Do 6gπ and 6hσ cross in PN²¹⁺?

An electron in ℝ³ has H = −½Δ − 15/r_A − 7/r_B in atomic units, with A and B fixed R apart. In ξ = (r_A+r_B)/R and η = (r_B−r_A)/R, the level 6gπ has axial angular momentum m = 1, one node in ξ and 3 nodes in η, and 6hσ has m = 0, no node in ξ and 5 nodes in η (the names are those of the united atom). Are their energies E(R) ever equal?

Bounds are rounded outwards (lower ones down, upper ones up). The column "apart by at least" and the percentage come from the printed bounds.

6gπ starts from charge 22's 6g as −121/18 − 0.5772R². 3pπ, 4dπ, 5fπ and 6gπ never cross, so at large R they end at −25/2 (n = 3 on A), −225/32 (n = 4 on A), −9/2 (n = 5 on A) and −25/8 (n = 6 on A), 6gπ with parabolic numbers n₁ = 1, n₂ = 3. There it is about −25/8 − 7/R − 42/(5R²).
6hσ starts from charge 22's 6h as −121/18 − 0.3656R². The levels 1sσ, 2pσ, … differ only in η nodes and never cross. At large R the first 5 go to A's n = 1 to 4 and B's n = 1, so 6hσ ends at −49/8 on B, with n = 2 and parabolic numbers n₁ = 0, n₂ = 1. There it is about −49/8 − 15/R − 45/(7R²).
These series put 6gπ lower at small R and 6hσ lower at large R.

With E = −2p²/R², 2r_Ar_B(H−E) is the sum of X = −∂(ξ²−1)∂ + m²/(ξ²−1) + p²(ξ²−1) − 22Rξ on ξ > 1 and Y = −∂(1−η²)∂ + m²/(1−η²) + p²(1−η²) − 8Rη on |η| < 1. 6gπ pairs X's second eigenvalue α with Y's fourth β, and 6hσ the lowest with the sixth. As α + β grows with p and vanishes at the level, a level is above a trial energy exactly when its α + β > 0 there. On Laguerre and Legendre series, X and Y are diagonal plus a sum of squares. Dropping the squares beyond a cut gives exact floors under α and β, and zeroing the coefficients beyond it gives ceilings.
At R = 1 and p = 1.9, 6gπ has α ≤ −22.4 and β ≤ 22.3, so α + β ≤ −0.1; 6hσ has α ≥ −31.8 and β ≥ 32.0, so α + β ≥ 0.2. So 6gπ < −2(1.9/1)² < 6hσ.
At R = 1.5 and p = 2.95, 6gπ has α ≥ −24.4 and β ≥ 25.3, so α + β ≥ 0.9; 6hσ has α ≤ −35.7 and β ≤ 35.0, so α + β ≤ −0.7. So 6hσ < −2(2.95/1.5)² < 6gπ.
Hence they cross between 1 and 1.5. At 1.5, cuts at N Laguerre and L Legendre terms give:
N | L | 6hσ | 6gπ | apart by at least | time
3 | 7 | [−9.01, −7.71] | [−7.71, −7.31] | overlap | 6 ms
4 | 9 | [−8.058, −8.013] | [−7.485, −7.474] | 0.528 | 6 ms

Bisecting [1, 1.5], with cuts that enclose each level to 1/30 of their difference before rounding:
R | 6gπ | 6hσ | lower | N, L (each the larger of the two levels')
1.2 | [−7.4077, −7.4075] | [−7.4013, −7.4011] | 6gπ | 5, 11
1.4 | [−7.48, −7.47] | [−7.78, −7.76] | 6hσ | 5, 10
1.3 | [−7.45, −7.44] | [−7.57, −7.56] | 6hσ | 5, 10
1.25 | [−7.431, −7.429] | [−7.481, −7.480] | 6hσ | 5, 10
1.22 | [−7.418, −7.417] | [−7.433, −7.431] | 6hσ | 5, 10
1.21 | [−7.4125, −7.4123] | [−7.4165, −7.4164] | 6hσ | 6, 11
1.205 | [−7.4101, −7.4100] | [−7.4088, −7.4087] | 6gπ | 6, 11
1.208 | [−7.4115, −7.4114] | [−7.4134, −7.4133] | 6hσ | 6, 11
A crossing lies in [1.205, 1.208], a range of 0.25%. The product RE falls as R grows, by the virial theorem, so the energy there is between 1.208×(−7.4115)/1.205 ≥ −7.430 and 1.205×(−7.41)/1.208 ≤ −7.391, using long cuts for 6gπ's floor at 1.208 and its ceiling at 1.205.

There, uncertified, 6gπ has kinetic energy 7.99, ⟨ξ⟩ = 2.09 and ⟨η⟩ = −0.10 in its eigenfunctions of X and Y, and 6hσ has 9.25, 2.19 and −0.08, so the slopes differ by 1.26/1.21 ≈ 1.0.

Since RE falls, on a stretch [x, y] the difference 6gπ − 6hσ is at least (y × 6gπ's floor at y − x × 6hσ's ceiling at x)/y:
on [2.11, 3], (2.11×9.7 − 3×6.8)/3 ≥ 0.0223;
on [1.82, 2.11], (1.82×9 − 2.11×7.3)/2.11 ≥ 0.463;
on [1.67, 1.82], (1.67×8.5 − 1.82×7.5)/1.82 ≥ 0.299;
on [1.57, 1.67], (1.57×8.2 − 1.67×7.5)/1.67 ≥ 0.208;
on [1.5, 1.57], (1.5×8.01 − 1.57×7.48)/1.57 ≥ 0.172.
That excludes a crossing from 1.5 to 3.